# A lower bound for every wave function made of electron pairs in fixed orbitals: 6 electrons in 5 orbitals of [H₃C···H···H]⁻ with H1 1.12 Å from C and 1.48 Å from H6

The reacting complex [H₃C···H···H]⁻, with H1 1.12 Å from C and 1.48 Å from H6, in a straight line. Bond lengths in Å: C–H4 1.08. We keep 6 electrons in 5 localized RHF/def2-SVP orbitals, and freeze the other 6. Filled in the mean field: 1 = σ(C–H4), 2 = σ(H1–C), 3 = s(H6). Empty: 4 = σ*(C–H4), 5 = σ*(H1–C). Only h_pp and the Coulomb and exchange integrals are kept, as no others matter below.

H = Σ h_pq E_pq + ½ Σ (pq|rs) (E_pq E_rs − δ_qr E_ps), where E_pq = a†_p↑ a_q↑ + a†_p↓ a_q↓. It is defined by these rounded integrals, in units of 10 millihartree, with h_pq = h_qp and (pq|rs) = (qp|rs) = (rs|pq). Any others are zero.
h11 = −231, h22 = −241, h33 = −142, h44 = −148, h55 = −150
(11|11) = 68, (11|22) = 41, (11|33) = 18, (11|44) = 62, (11|55) = 38, (22|22) = 68, (22|33) = 27, (22|44) = 43, (22|55) = 61, (33|33) = 50, (33|44) = 19, (33|55) = 33, (44|44) = 62, (44|55) = 40, (55|55) = 62
(12|12) = 2, (14|14) = 15, (15|15) = 1, (23|23) = 1, (24|24) = 2, (25|25) = 14, (35|35) = 4, (45|45) = 2

Proved bounds are rounded outwards, the gaps between them come from the printed numbers, and a number after “at most” is rounded up. Means, estimates and other approximate numbers below are rounded one at a time, so a list of them can miss its exact total in the last digit, and one that shows as zero may just be small.

Let E be the lowest energy of 6 electrons among states in which each of these orbitals is either empty or doubly occupied (seniority zero). They include perfect pairing, the antisymmetrized geminal power and pair coupled cluster in these orbitals, so a lower bound on E limits the expectation value of H in any of those wave functions.

## Pairs as hard-core bosons

Let b_p = a_p↓ a_p↑ and N_p = b_p†b_p, which is 0 or 1. The b of different orbitals commute, and b_p b_p† = 1 − N_p. On these states
H = Σ_p (2 h_pp + (pp|pp)) N_p + Σ_{p<q} (4 (pp|qq) − 2 K_pq) N_p N_q + Σ_{p<q} K_pq (b_p†b_q + b_q†b_p),
with K_pq = (pq|pq). Count departures from the mean-field state Φ by x_i = 1 − N_i for its filled orbitals and x_a = N_a for its empty ones. Then the first two sums are
D = −704 + 162 x1 + 148 x2 + 56 x3 + 228 x4 + 252 x5 + 160 x1x2 + 72 x1x3 − 218 x1x4 − 150 x1x5 + 106 x2x3 − 168 x2x4 − 216 x2x5 − 76 x3x4 − 124 x3x5 + 156 x4x5

## A trial state

Moving a pair from i to a raises D by some Δ. If that were the only excitation, it would have the amplitude −t, with t = K/(Δ/2 + √(Δ²/4 + K²)), and would lower the energy by K t. These are the main ones.

| i → a | K | Δ | t | K t |
| --- | --- | --- | --- | --- |
| 1 → 4 | 15 | 172 | 0.0866 | 1.30 |
| 1 → 5 | 1 | 264 | 0.004 | 0.00 |
| 2 → 4 | 2 | 208 | 0.010 | 0.02 |
| 2 → 5 | 14 | 184 | 0.076 | 1.06 |
| 3 → 5 | 4 | 184 | 0.022 | 0.09 |

Tuning the amplitudes numerically for the lowest energy gives
ψ = exp(−0.09 b4†b1 − 0.01 b4†b2 − 0.08 b5†b2 − 0.02 b5†b3) Φ.
Summing exactly over its 8 configurations gives ⟨x⟩ ≈ (0.008, 0.006, 0.000, 0.008, 0.007). D has the mean −701.35 and the hops −5.09, both rounded up, so E ≤ −706.44.

## A nearly linear bound on D

The squares will need a positive multiple of each x, so first get rid of most of D's products. They are large, but they are nearly those of the square of the total charge. With y_i = −x_i and y_a = x_a, the sum Σ y is zero, so we may subtract (Σ λ_p y_p)(Σ y). That takes λ_p + λ_q from the coefficient of each y_p y_q, and λ_p from that of x_p, as x² = x. If every y_p y_q had the same coefficient, taking each λ to be half of it would remove them all. In general we tune the λ numerically for the best final bound, together with the bounds on the products that remain. That tuning allows the square of any combination of the b, or of the b†, and not only the simpler squares in the next section. Tuning the λ, with general squares and nothing rounded, reaches a lower bound of about −706.47 (computed, not proved). With
λ = (62, 98, 8, 68, 88),
D = −704 + 100 x1 + 50 x2 + 48 x3 + 160 x4 + 164 x5 + 2 x1x3 − 88 x1x4 − 2 x2x4 − 30 x2x5 − 28 x3x5
Drop the positive products. Bound each negative one by its own x, using x_p (1 − x_q) ≥ 0:
−88 x1x4 ≥ −88 x1, −2 x2x4 ≥ −2 x2, −30 x2x5 ≥ −30 x2, −28 x3x5 ≥ −28 x3
That leaves
D ≥ −704 + 12 x1 + 18 x2 + 20 x3 + 160 x4 + 164 x5

## Squares that vanish to first order

To first order in its amplitudes, a state like ψ is annihilated by B_i = b_i† + Σ_a t_ia b_a† and by B_a = b_a + Σ_i t_ia b_i. Subtract Σ z_p B_p†B_p from H. That removes the hop between i and a exactly if t_ia = K_ia/(z_i + z_a). The squares of the B also contain z_p x_p + r_p (1 − x_p), where r_p = Σ_q z_q t_pq², which we round up, and the r are what lowers the bound. A hop c between two filled or two empty orbitals becomes a square when |c| (x_p + x_q) is added, so that is taken from the x too. The z should be as large as all this allows. Subtracting μ Σ y trades the filled orbitals' coefficients against the empty ones'. The numerically tuned value μ = 74 leaves room for
z = (84.7, 89.8, 93.1, 84.7, 88.6)
B1 = b1† + (15/169.4) b4† + (1/173.3) b5†
B2 = b2† + (2/174.5) b4† + (14/178.4) b5†
B3 = b3† + (4/181.7) b5†
B4 = b4 + (15/169.4) b1 + (2/174.5) b2
B5 = b5 + (1/173.3) b1 + (14/178.4) b2 + (4/181.7) b3

The squares' cross terms also change the hops between two filled or two empty orbitals, to c = K_pq − Σ_s z_s t_ps t_qs. The table below adds up their unrounded sizes for each orbital, and rounds up. The c are about
1.87 for 1–2, −0.01 for 1–3, 0.85 for 2–3, 1.88 for 4–5

| orbital | coefficient of x, with μ | z | r | sizes of its leftover hops | what is left |
| --- | --- | --- | --- | --- | --- |
| 1 | 86 | 84.7 | 0.668 | 1.89 | 0.078 |
| 2 | 92 | 89.8 | 0.557 | 2.73 | 0.027 |
| 3 | 94 | 93.1 | 0.043 | 0.86 | 0.083 |
| 4 | 86 | 84.7 | 0.676 | 1.88 | 0.096 |
| 5 | 90 | 88.6 | 0.601 | 1.88 | 0.121 |

No leftover is negative. Hence E ≥ −704 − 0.668 − 0.557 − 0.043 − 0.676 − 0.601 = −706.545.

The lower bound is at most 0.11 below the upper bound. Evaluating each nonnegative part in ψ shows where that slack lies.

| part | slack |
| --- | --- |
| the squares for the filled orbitals | 0.00 |
| the squares for the empty orbitals | 0.01 |
| the squares for the leftover hops | 0.07 |
| the products that were dropped or bounded | 0.02 |
| the leftover terms in x, and rounding | 0.00 |
| rounding of the total and of the rows above | 0.01 |

## Putting the other hops to work

A hop K between two filled or two empty orbitals was paid for by the plain square of b_p + b_q or its adjoint, which doesn't vanish on ψ. Use the square of B_p + B_q instead. It pays for part of the main hops as well, and should win back up to about K Σ_s (t_ps + t_qs)².

| hop | K | estimated gain |
| --- | --- | --- |
| 1–2 | 2 | 0.03 |
| 2–3 | 1 | 0.01 |
| 4–5 | 2 | 0.03 |

Do this for 1–2, 2–3 and 4–5. So subtract Σ Z_pq B_p†B_q, where the matrix Z has z on its diagonal and these K off it, and is positive definite. The amplitudes must now solve Σ_j Z_ij t_ja + Σ_b t_ib Z_ba = K_ia, and r_p = Σ t_pq Z_qs t_sp. With μ = 74, take
z = (86.5, 92.2, 93.8, 86.5, 90.4)
B1 = b1† + 0.0866 b4† + 0.0038 b5†
B2 = b2† + 0.0094 b4† + 0.0764 b5†
B3 = b3† − 0.0003 b4† + 0.0213 b5†
B4 = b4 + 0.0866 b1 + 0.0094 b2 − 0.0003 b3
B5 = b5 + 0.0038 b1 + 0.0764 b2 + 0.0213 b3

The squares' cross terms also change the hops between two filled or two empty orbitals, to c = K_pq − Z_pq − Σ t_ps Z_su t_uq. The table below adds up their unrounded sizes for each orbital, and rounds up. The c are about
−0.11 for 1–2, −0.01 for 1–3, −0.15 for 2–3, −0.11 for 4–5

| orbital | coefficient of x, with μ | z | r | sizes of its leftover hops | what is left |
| --- | --- | --- | --- | --- | --- |
| 1 | 86 | 86.5 | 0.652 | 0.12 | 0.032 |
| 2 | 92 | 92.2 | 0.539 | 0.26 | 0.079 |
| 3 | 94 | 93.8 | 0.041 | 0.16 | 0.081 |
| 4 | 86 | 86.5 | 0.661 | 0.11 | 0.051 |
| 5 | 90 | 90.4 | 0.587 | 0.11 | 0.077 |

No leftover is negative. Rounding the amplitudes leaves hops between filled and empty orbitals whose sizes add up to at most 0.02. Hence E ≥ −704 − 0.652 − 0.539 − 0.041 − 0.661 − 0.587 − 0.02 = −706.5.

The lower bound is at most 0.06 below the upper bound. Evaluating each nonnegative part in ψ shows where that slack lies.

| part | slack |
| --- | --- |
| the squares for the filled orbitals | 0.00 |
| the squares for the empty orbitals | 0.00 |
| the squares for the leftover hops | 0.00 |
| the products that were dropped or bounded | 0.02 |
| the leftover terms in x, and rounding | 0.03 |
| rounding of the total and of the rows above | 0.01 |

## Testing a natural-orbital functional

Piris's functional PNOF7 prescribes the means of x_p x_q and b_p†b_q directly, without a wave function. Pair the orbitals as 1–4 and 2–5, and let φ_p = √(⟨x_p⟩(1 − ⟨x_p⟩)). The two orbitals of a pair are excited together, with ⟨b_i†b_a⟩ = −φ_i. Orbitals of different pairs are excited independently, and yet have ⟨b_p†b_q⟩ = −φ_p φ_q. With ⟨x⟩ = 0.008 and 0.006 for the pairs, which is near its minimum, and 0 for any other orbital, its energy is about −706.45. That is above the proved bound, so this test doesn't rule these means out.

## Result

So −706.50 ≤ E ≤ −706.44 is proved for this Hamiltonian. The window is 0.06 wide (about 0.60 millihartree), against the 2.44 by which the upper bound lies below the mean-field determinant. Diagonalizing in floating point gives E ≈ −706.46, which isn't part of the proof.

# The same method for 6 electrons in 5 orbitals of [H₃C···H···H]⁻ with H1 1.48 Å from C and 0.89 Å from H6

The reacting complex [H₃C···H···H]⁻, with H1 1.48 Å from C and 0.89 Å from H6, in a straight line. Bond lengths in Å: C–H4 1.08. We keep 6 electrons in 5 localized RHF/def2-SVP orbitals, and freeze the other 6. Filled in the mean field: 1 = σ(C–H4), 2 = σ(H1–C), 3 = σ(H1–H6). Empty: 4 = σ*(C–H4), 5 = σ*(C–H1–H6). Only h_pp and the Coulomb and exchange integrals are kept, as no others matter below.

H = Σ h_pq E_pq + ½ Σ (pq|rs) (E_pq E_rs − δ_qr E_ps), where E_pq = a†_p↑ a_q↑ + a†_p↓ a_q↓. It is defined by these rounded integrals, in units of 10 millihartree, with h_pq = h_qp and (pq|rs) = (qp|rs) = (rs|pq). Any others are zero.
h11 = −227, h22 = −214, h33 = −180, h44 = −145, h55 = −142
(11|11) = 68, (11|22) = 41, (11|33) = 20, (11|44) = 62, (11|55) = 30, (22|22) = 57, (22|33) = 32, (22|44) = 43, (22|55) = 47, (33|33) = 58, (33|44) = 21, (33|55) = 51, (44|44) = 62, (44|55) = 32, (55|55) = 60
(12|12) = 2, (14|14) = 15, (15|15) = 1, (23|23) = 2, (24|24) = 3, (25|25) = 10, (35|35) = 11, (45|45) = 1

Let E be the lowest energy of 6 electrons among states in which each of these orbitals is either empty or doubly occupied (seniority zero).

## Pairs as hard-core bosons

On these states
H = Σ_p (2 h_pp + (pp|pp)) N_p + Σ_{p<q} (4 (pp|qq) − 2 K_pq) N_p N_q + Σ_{p<q} K_pq (b_p†b_q + b_q†b_p),
with K_pq = (pq|pq). Count departures from the mean-field state Φ by x_i = 1 − N_i for its filled orbitals and x_a = N_a for its empty ones. Then the first two sums are
D = −695 + 146 x1 + 87 x2 + 98 x3 + 240 x4 + 244 x5 + 160 x1x2 + 80 x1x3 − 218 x1x4 − 118 x1x5 + 124 x2x3 − 166 x2x4 − 168 x2x5 − 84 x3x4 − 182 x3x5 + 126 x4x5

## A trial state

| i → a | K | Δ | t | K t |
| --- | --- | --- | --- | --- |
| 1 → 4 | 15 | 168 | 0.0886 | 1.33 |
| 1 → 5 | 1 | 272 | 0.004 | 0.00 |
| 2 → 4 | 3 | 161 | 0.019 | 0.06 |
| 2 → 5 | 10 | 163 | 0.061 | 0.61 |
| 3 → 5 | 11 | 160 | 0.068 | 0.75 |

Tuning the amplitudes numerically for the lowest energy gives
ψ = exp(−0.09 b4†b1 − 0.02 b4†b2 − 0.06 b5†b2 − 0.07 b5†b3) Φ.
Summing exactly over its 8 configurations gives ⟨x⟩ ≈ (0.008, 0.004, 0.005, 0.008, 0.008). D has the mean −692.227 and the hops −5.486, both rounded up, so E ≤ −697.71.

## A nearly linear bound on D

With y_i = −x_i and y_a = x_a, the sum Σ y is zero, so we may subtract (Σ λ_p y_p)(Σ y). Tuning the λ, with general squares and nothing rounded, reaches a lower bound of about −697.73 (computed, not proved). With
λ = (57, 103, 21, 63, 63),
D = −695 + 89 x1 − 16 x2 + 77 x3 + 177 x4 + 181 x5 + 2 x1x3 − 98 x1x4 + 2 x1x5 − 2 x2x5 − 98 x3x5
Keep each positive product k_ia x_i x_a whose filled and empty orbitals are joined by a hop, and drop the other positive products. Bound each negative one by its own x, using x_p (1 − x_q) ≥ 0:
−98 x1x4 ≥ −98 x1, −2 x2x5 ≥ −2 x2, −98 x3x5 ≥ −98 x3
That leaves
D ≥ −695 − 9 x1 − 18 x2 − 21 x3 + 177 x4 + 181 x5 + 2 x1x5

## Squares that vanish to first order

Subtract Σ z_p B_p†B_p from H. Subtract the square of b_i†b_a + t_ia too, with the weight k_ia, which uses up a kept product and costs k_ia t_ia². That removes the hop between i and a exactly if t_ia = K_ia/(z_i + z_a + k_ia). The numerically tuned value μ = 100 leaves room for
z = (89.7, 78.8, 77.6, 76.8, 80.8)
B1 = b1† + (15/166.5) b4† + (1/172.5) b5†
B2 = b2† + (3/155.6) b4† + (10/159.6) b5†
B3 = b3† + (11/158.4) b5†
B4 = b4 + (15/166.5) b1 + (3/155.6) b2
B5 = b5 + (1/172.5) b1 + (10/159.6) b2 + (11/158.4) b3

The squares' cross terms also change the hops between two filled or two empty orbitals, to c = K_pq − Σ_s z_s t_ps t_qs. The table below adds up their unrounded sizes for each orbital, and rounds up. The c are about
1.84 for 1–2, −0.03 for 1–3, 1.65 for 2–3, 0.86 for 4–5

| orbital | coefficient of x, with μ | z | r | sizes of its leftover hops | what is left |
| --- | --- | --- | --- | --- | --- |
| 1 | 91 | 89.7 | 0.627 | 1.87 | 0.057 |
| 2 | 82 | 78.8 | 0.346 | 3.49 | 0.056 |
| 3 | 79 | 77.6 | 0.39 | 1.69 | 0.1 |
| 4 | 77 | 76.8 | 0.758 | 0.86 | 0.098 |
| 5 | 81 | 80.8 | 0.687 | 0.86 | 0.027 |

No leftover is negative. The terms k t² add up to at most 0.001. Hence E ≥ −695 − 0.627 − 0.346 − 0.39 − 0.758 − 0.687 − 0.001 = −697.809.

The lower bound is at most 0.10 below the upper bound.

| part | slack |
| --- | --- |
| the squares for the filled orbitals | 0.00 |
| the squares for the empty orbitals | 0.01 |
| the squares for the leftover hops | 0.07 |
| the squares of the b_i†b_a + t | 0.00 |
| the products that were dropped or bounded | 0.00 |
| the leftover terms in x, and rounding | 0.01 |
| rounding of the total and of the rows above | 0.01 |

We also tried paying for the hops 1–2, 2–3 and 4–5 with squares of B_p + B_q, for an estimated gain of up to 0.09. But rounding the new amplitudes left small hops that cost about 0.036, and in all the bound rose by only about 0.036, so we stay with the simpler proof.

## Testing a natural-orbital functional

Piris's functional PNOF7 prescribes the means of x_p x_q and b_p†b_q directly, without a wave function. Pair the orbitals as 1–4 and 3–5, and let φ_p = √(⟨x_p⟩(1 − ⟨x_p⟩)). With ⟨x⟩ = 0.008 and 0.005 for the pairs, which is near its minimum, and 0 for any other orbital, its energy is about −697.11. That is above the proved bound, so this test doesn't rule these means out.

## Result

So, rounding outwards, −697.81 ≤ E ≤ −697.71 is proved for this Hamiltonian. The window is 0.10 wide (about 1.0 millihartree), against the 2.71 by which the upper bound lies below the mean-field determinant. Diagonalizing in floating point gives E ≈ −697.72, which isn't part of the proof.

# The same method for 6 electrons in 5 orbitals of [H₃C···H···H]⁻ with H1 2.37 Å from C and 0.78 Å from H6

The reacting complex [H₃C···H···H]⁻, with H1 2.37 Å from C and 0.78 Å from H6, in a straight line. Bond lengths in Å: C–H4 1.08. We keep 6 electrons in 5 localized RHF/def2-SVP orbitals, and freeze the other 6. Filled in the mean field: 1 = σ(C–H4), 2 = sp(C), 3 = σ(H1–H6). Empty: 4 = σ*(C–H4), 5 = σ*(H1–H6). Only h_pp and the Coulomb and exchange integrals are kept, as no others matter below.

H = Σ h_pq E_pq + ½ Σ (pq|rs) (E_pq E_rs − δ_qr E_ps), where E_pq = a†_p↑ a_q↑ + a†_p↓ a_q↓. It is defined by these rounded integrals, in units of 10 millihartree, with h_pq = h_qp and (pq|rs) = (qp|rs) = (rs|pq). Any others are zero.
h11 = −215, h22 = −180, h33 = −178, h44 = −133, h55 = −118
(11|11) = 67, (11|22) = 41, (11|33) = 17, (11|44) = 62, (11|55) = 20, (22|22) = 53, (22|33) = 23, (22|44) = 43, (22|55) = 28, (33|33) = 64, (33|44) = 17, (33|55) = 59, (44|44) = 63, (44|55) = 20, (55|55) = 61
(12|12) = 3, (14|14) = 15, (23|23) = 1, (24|24) = 3, (25|25) = 3, (35|35) = 15

Let E be the lowest energy of 6 electrons among states in which each of these orbitals is either empty or doubly occupied (seniority zero).

## Pairs as hard-core bosons

On these states
H = Σ_p (2 h_pp + (pp|pp)) N_p + Σ_{p<q} (4 (pp|qq) − 2 K_pq) N_p N_q + Σ_{p<q} K_pq (b_p†b_q + b_q†b_p),
with K_pq = (pq|pq). Count departures from the mean-field state Φ by x_i = 1 − N_i for its filled orbitals and x_a = N_a for its empty ones. Then the first two sums are
D = −646 + 137 x1 + 59 x2 + 134 x3 + 249 x4 + 217 x5 + 158 x1x2 + 68 x1x3 − 218 x1x4 − 80 x1x5 + 90 x2x3 − 166 x2x4 − 106 x2x5 − 68 x3x4 − 206 x3x5 + 80 x4x5

## A trial state

| i → a | K | Δ | t | K t |
| --- | --- | --- | --- | --- |
| 1 → 4 | 15 | 168 | 0.0886 | 1.33 |
| 2 → 4 | 3 | 142 | 0.021 | 0.06 |
| 2 → 5 | 3 | 170 | 0.018 | 0.05 |
| 3 → 5 | 15 | 145 | 0.1024 | 1.54 |

Tuning the amplitudes numerically for the lowest energy gives
ψ = exp(−0.09 b4†b1 − 0.02 b4†b2 − 0.02 b5†b2 − 0.1 b5†b3) Φ.
Summing exactly over its 8 configurations gives ⟨x⟩ ≈ (0.008, 0.001, 0.010, 0.008, 0.010). D has the mean −643.092 and the hops −5.869, both rounded up, so E ≤ −648.96.

## A nearly linear bound on D

With y_i = −x_i and y_a = x_a, the sum Σ y is zero, so we may subtract (Σ λ_p y_p)(Σ y). Tuning the λ, with general squares and nothing rounded, reaches a lower bound of about −648.98 (computed, not proved). With
λ = (67, 91, 1, 67, 13),
D = −646 + 70 x1 − 32 x2 + 133 x3 + 182 x4 + 204 x5 − 84 x1x4 − 2 x2x3 − 8 x2x4 − 2 x2x5 − 192 x3x5
Drop the positive products. Bound each negative one by its own x, using x_p (1 − x_q) ≥ 0:
−84 x1x4 ≥ −84 x1, −2 x2x3 ≥ −2 x2, −8 x2x4 ≥ −8 x2, −2 x2x5 ≥ −2 x2, −192 x3x5 ≥ −192 x3
That leaves
D ≥ −646 − 14 x1 − 44 x2 − 59 x3 + 182 x4 + 204 x5

## Squares that vanish to first order

Subtract Σ z_p B_p†B_p from H. That removes the hop between i and a exactly if t_ia = K_ia/(z_i + z_a). The numerically tuned value μ = 121 leaves room for
z = (104.6, 73.3, 62, 61.8, 83.6)
B1 = b1† + (15/166.4) b4†
B2 = b2† + (3/135.1) b4† + (3/156.9) b5†
B3 = b3† + (15/145.6) b5†
B4 = b4 + (15/166.4) b1 + (3/135.1) b2
B5 = b5 + (3/156.9) b2 + (15/145.6) b3

The squares' cross terms also change the hops between two filled or two empty orbitals, to c = K_pq − Σ_s z_s t_ps t_qs. The table below adds up their unrounded sizes for each orbital, and rounds up. The c are about
2.88 for 1–2, 0.00 for 1–3, 0.84 for 2–3, −0.03 for 4–5

| orbital | coefficient of x, with μ | z | r | sizes of its leftover hops | what is left |
| --- | --- | --- | --- | --- | --- |
| 1 | 107 | 104.6 | 0.503 | 2.88 | 0.023 |
| 2 | 77 | 73.3 | 0.062 | 3.72 | 0.042 |
| 3 | 62 | 62 | 0.888 | 0.84 | 0.048 |
| 4 | 61 | 61.8 | 0.887 | 0.04 | 0.047 |
| 5 | 83 | 83.6 | 0.685 | 0.04 | 0.045 |

No leftover is negative. Hence E ≥ −646 − 0.503 − 0.062 − 0.888 − 0.887 − 0.685 = −649.025.

The lower bound is at most 0.07 below the upper bound.

| part | slack |
| --- | --- |
| the squares for the filled orbitals | 0.00 |
| the squares for the empty orbitals | 0.00 |
| the squares for the leftover hops | 0.05 |
| the products that were dropped or bounded | 0.01 |
| the leftover terms in x, and rounding | 0.01 |

We also tried paying for the hops 1–2 and 2–3 with squares of B_p + B_q, for an estimated gain of up to 0.054. But rounding the new amplitudes left small hops that cost about 0.026, and in all the bound rose by only about 0.02, so we stay with the simpler proof.

## Testing a natural-orbital functional

Piris's functional PNOF7 prescribes the means of x_p x_q and b_p†b_q directly, without a wave function. Pair the orbitals as 1–4 and 3–5, and let φ_p = √(⟨x_p⟩(1 − ⟨x_p⟩)). With ⟨x⟩ = 0.008 and 0.01 for the pairs, which is near its minimum, and 0 for any other orbital, its energy is about −648.86. That is above the proved bound, so this test doesn't rule these means out.

## Result

So, rounding outwards, −649.03 ≤ E ≤ −648.96 is proved for this Hamiltonian. The window is 0.07 wide (about 0.70 millihartree), against the 2.96 by which the upper bound lies below the mean-field determinant. Diagonalizing in floating point gives E ≈ −648.96, which isn't part of the proof.